Model of an ion on sidebands of two modes: lowest level of a sector

A doublet (σz = ±1, σ₊ = σ₋† = |↑⟩⟨↓|) couples to untruncated oscillators a and b. In units of a's quantum,
H = a†a + 0.5b†b + 0.5σz + 0.2(a²σ₊ + a†²σ₋) + 0.2(b†σ₊ + bσ₋).
Enclose the lowest energy E among the states that H connects to |0,0,↓⟩ (no quanta in a, none in b).

Bounds are rounded outwards (lower ones down, upper ones up). Gaps, misses and percentage errors come from the printed numbers.

a²σ₊ annihilates |0,0,↓⟩, and b†σ₊ and a†²σ₋ alternately generate |0,0,↓⟩, |0,1,↑⟩, |2,1,↓⟩, |2,2,↑⟩, |4,2,↓⟩, …. In this chain d(n) = ⟨n|H|n⟩ and β(n) = ⟨n−1|H|n⟩², counting sites from 0.
|2j,j,↓⟩: d(2j) = 2j + 0.5j − 0.5 = 2.5j − 0.5, β(2j) = 0.04(2j)(2j−1).
|2j,j+1,↑⟩: d(2j+1) = 2j + 0.5(j+1) + 0.5 = 2.5j + 1, β(2j+1) = 0.04(j+1).
Thus d = −0.5, 1, 2, 3.5, 4.5, 6, 7, 8.5, … and β = 0, 0.04, 0.08, 0.08, 0.48, 0.12, 1.2, 0.16, ….

For any weight q > 0, a link can lower the energy by at most qψ(n)² + (β/q)ψ(n−1)², by a completed square. So H ≥ diag R, with R(n) = d(n) − q(n) − β(n+1)/q(n+1) and q(0) = 0. The weights q(2j) = 1.25(2j) and q(2j+1) = 1.25(j+1) give
R(2j) = 2.5j − 0.5 − 1.25(2j) − 0.032 = −0.532,
R(2j+1) = 2.5j + 1 − 1.25(j+1) − 0.032(2j+1) = 1.186j − 0.282.
So R = −0.532, −0.282, −0.532, 0.904, −0.532, … and E ≥ R(0) = −0.532.

Now keep sites 0 to 3 exact. For the tail, q(2j) = 2j and q(2j+1) = j+1 give
R(2j) = 2.5j − 0.5 − 2j − 0.04 = 0.5j − 0.54,
R(2j+1) = 2.5j + 1 − (j+1) − 0.04(2j+1) = 1.42j − 0.04.
Beyond site 3, R(n) ≥ R(4) = 0.46 ≥ x = −0.5269, so there the pivots of H − x, eliminated inwards by p(n) = d(n) − x − β(n+1)/p(n+1), are at least q(n). From q(4) = 4, rounding down:
p(3): 4.0269 − 0.48/4 → 3.9069
p(2): 2.5269 − 0.08/3.9069 → 2.5064
p(1): 1.5269 − 0.08/2.5064 → 1.4949
p(0): 0.0269 − 0.04/1.4949 → 0.0001
All are positive, so E ≥ −0.5269. The state ψ = (50, −7, 1) has Σψ² = 2550 and Σdψ² = −1250 + 49 + 2 = −1199, and the links subtract 2(350√0.04 + 7√0.08) ≥ 143.95, so ⟨H⟩ ≤ (−1199 − 143.95)/2550 ≤ −0.5266.

The coupling lowers the level by S = d(0) − E ≈ 0.0268. Each row is a separate certificate, whose pivots keep more digits than the worked ones.
last site kept | lower (pivots) | upper (chain cut there) | gap/S | time
1 | −0.52691 | −0.52620 | 0.026 | 3 ms
2 | −0.5267632 | −0.5267541 | 3.4e-4 | 5 ms
3 | −0.52675874 | −0.52675859 | 5.6e-6 | 3 ms
4 | −0.5267587080 | −0.5267587071 | 3.4e-8 | 3 ms

The bound −0.532 misses by 20% of S, of which 84% is ⟨R⟩ − R(0) and 16% the dropped squares. Uncertified, ⟨a†a⟩ ≈ 4.50e-4, ⟨b†b⟩ ≈ 0.0178 and ⟨σz⟩ ≈ −0.965.

Second-order perturbation theory about site 0 gives −0.5 − 0.04/1.5 ≈ −0.5266667, which is too high by 0.34% of S. Fourth order adds (0.04/1.5²)(0.04/1.5 − 0.08/2.5) ≈ −0.0000948, and the sum, −0.5267615, is too low by 0.010% of S.

With the couplings scaled by λ, new round weights, and the miss and S taken from each row's upper bound:
λ | bound from the least R | E | its miss/S
0.25 | −0.502000 | [−0.501668, −0.501667] | 20%
0.5 | −0.50800 | [−0.50668, −0.50667] | 20%
1.5 | −0.5720 | [−0.5605, −0.5604] | 19%
2 | −0.6280 | [−0.6081, −0.6080] | 19%
3 | −0.7880 | [−0.7463, −0.7462] | 17%